A four-state model of the double occupancy of C4 in cyclobutenedione, bounded by hand

Cyclobutenedione, C₄H₂O₂, is the planar ring C(O)–C(O)–CH–CH, numbered 1 to 4 in that order, with O5 on C1 and O6 on C2. The ring atoms lie on a circle in the yz plane, with z pointing from its centre to the middle of C1–C2 and numbers increasing from +z towards +y, and outside bonds are radial. Its bonds, and their symmetric copies, are C1–C2 = 1.58, C2–C3 = 1.51, C3–C4 = 1.36, C1–O5 = 1.19 and C–H = 1.09 Å. Take the Coulomb Hamiltonian Ĥ of 6 π electrons (36 more are frozen) in 6 orbitals: π₁² π₂² π₃² of Hartree–Fock (RHF) in cc-pVDZ, and the 3 virtual π combinations closest to the STO-3G space. A is the double occupancy of C4, n↑n↓ in its atomic π orbital, averaged over its C₂v images. Atomic orbitals are the valence STO-3G functions, projected on the active orbitals and Löwdin-orthogonalized.

Keep only the RHF determinant Φ and the normalized parts π₃² → π₄² of ĤΦ, π₃ → π₅ of AΦ and π₂² → π₅² of ĤΦ. In that order, rounding defines a finite model. With rows separated by semicolons, the energy above Φ's, in 0.01 Eh, is
H = [0, 9, 0, 7; 9, 63, 0, 0; 0, 0, 41, 7; 7, 0, 7, 92],
and A = 0.20177 + 0.001B, with
B = [0, 123, 90, 0; 123, −32, 67, 0; 90, 67, −121, −1; 0, 0, −1, 48].
Enclose ⟨B⟩ in the lowest eigenvector ψ of H, whose eigenvalue is E₀. Bounds are rounded outwards.

The bounds on s² and 2sΔ, and the second proof's energy U, are rounded up before they are used. Widths and the percentage come from the printed numbers.

Without its first row and column, H has Gershgorin discs that start at 63, 41 − 7 = 34 and 92 − 7 = 85. By interlacing, its second eigenvalue is at least β = 34. The discs of B give −279 ≤ B ≤ 213. A trial vector with mean energy U and variance σ² is within an angle of ψ whose sine s obeys s² ≤ σ²/(σ² + (β − U)²). If B has mean b and variance Δ² in it, splitting ψ along and across it gives b − 2sΔ − s²(b + 279) ≤ ⟨B⟩ ≤ b + 2sΔ + s²(213 − b).

Φ itself has U = b = 0, σ² = 9² + 7² = 130 and Δ² = 123² + 90² = 23229. So s² ≤ 130/(130 + 34²) ≈ 0.102, 2sΔ ≤ 97.4, and ⟨B⟩ lies in [−126, 120].

First-order perturbation theory gives (1, −9/63, 0/41, −7/92), and 20 times that rounds to v = (20, −3, 0, −2). Then v·v = 413, Hv = (−41, −9, −14, −44) and Bv = (−369, 2556, 1601, −96), so U = −705/413 ≈ −1.70702, σ² = 3894/413 − U² ≈ 6.5146, b = −14856/413 ≈ −35.971 and Δ² = 9241714/413 − b² ≈ 21080. So s² ≤ 6.5146/(6.5146 + 35.707²) ≈ 0.00509, 2sΔ ≤ 20.8, and ⟨B⟩ lies in [−59, −13].

Correcting each entry but the first by its residual over H_ii − U gives (20, −3 + 14.1/64.7, 14/42.7, −2 + 47.4/93.7), and 5 times that rounds to v = (100, −14, 2, −7). Then v·v = 10249, Hv = (−175, 18, 33, 70) and Bv = (−1542, 12882, 7827, −338), so U = −18176/10249 ≈ −1.773441, σ² = 36938/10249 − U² ≈ 0.45896, b = −316528/10249 ≈ −30.884 and Δ² = 229699861/10249 − b² ≈ 21460. So s² ≤ 0.45896/(0.45896 + 35.773²) ≈ 0.000359, 2sΔ ≤ 5.56, and ⟨B⟩ lies in [−37, −25].

A second proof needs no gap. If H + λB − L is positive, its mean in ψ gives λ⟨B⟩ ≥ L − E₀ ≥ L − U, with U = −1.7734 from the last v. Each L is just under the lowest eigenvalue of H + λB, found numerically, at the best of 12 round λ of each sign. For λ = 0.005 and L = −1.9476 that matrix is [1.9476, 9.615, 0.45, 7; 9.615, 64.7876, 0.335, 0; 0.45, 0.335, 42.3426, 6.995; 7, 0, 6.995, 94.1876]. Eliminating from the last row up, exactly but shown rounded, leaves [1.42736, 9.615, −0.06987; 9.615, 64.7876, 0.335; −0.06987, 0.335, 41.8231], then [1.42724, 9.61556; 9.61556, 64.78492], and finally 1.42724 − 9.61556²/64.78492 ≈ 8×10⁻⁵. All pivots are positive, so ⟨B⟩ ≥ (−1.9476 + 1.7734)/0.005 = −34.84.

For λ = −0.005 and L = −1.6303 that matrix is [1.6303, 8.385, −0.45, 7; 8.385, 64.7903, −0.335, 0; −0.45, −0.335, 43.2353, 7.005; 7, 0, 7.005, 93.3903]. Eliminating from the last row up, exactly but shown rounded, leaves [1.10562, 8.385, −0.97505; 8.385, 64.7903, −0.335; −0.97505, −0.335, 42.70987], then [1.08336, 8.37735; 8.37735, 64.78767], and finally 1.08336 − 8.37735²/64.78767 ≈ 0.0001. All pivots are positive, so ⟨B⟩ ≤ (−1.6303 + 1.7734)/(−0.005) = −28.62.

The second proof's interval is 1.9 times narrower than the first proof's best. Together they put ⟨B⟩ in [−34.84, −28.62], and this model's ⟨A⟩ in [0.16693, 0.17315]. Diagonalization (uncertified) gives E₀ = −1.7794, a second eigenvalue of 40.1 against β = 34, and ⟨B⟩ = −31.743, of whose size the width is 20%. With all ¹A₁ states of these orbitals, ⟨A⟩ would be 0.1344; the bounds cover neither the truncation nor the rounding.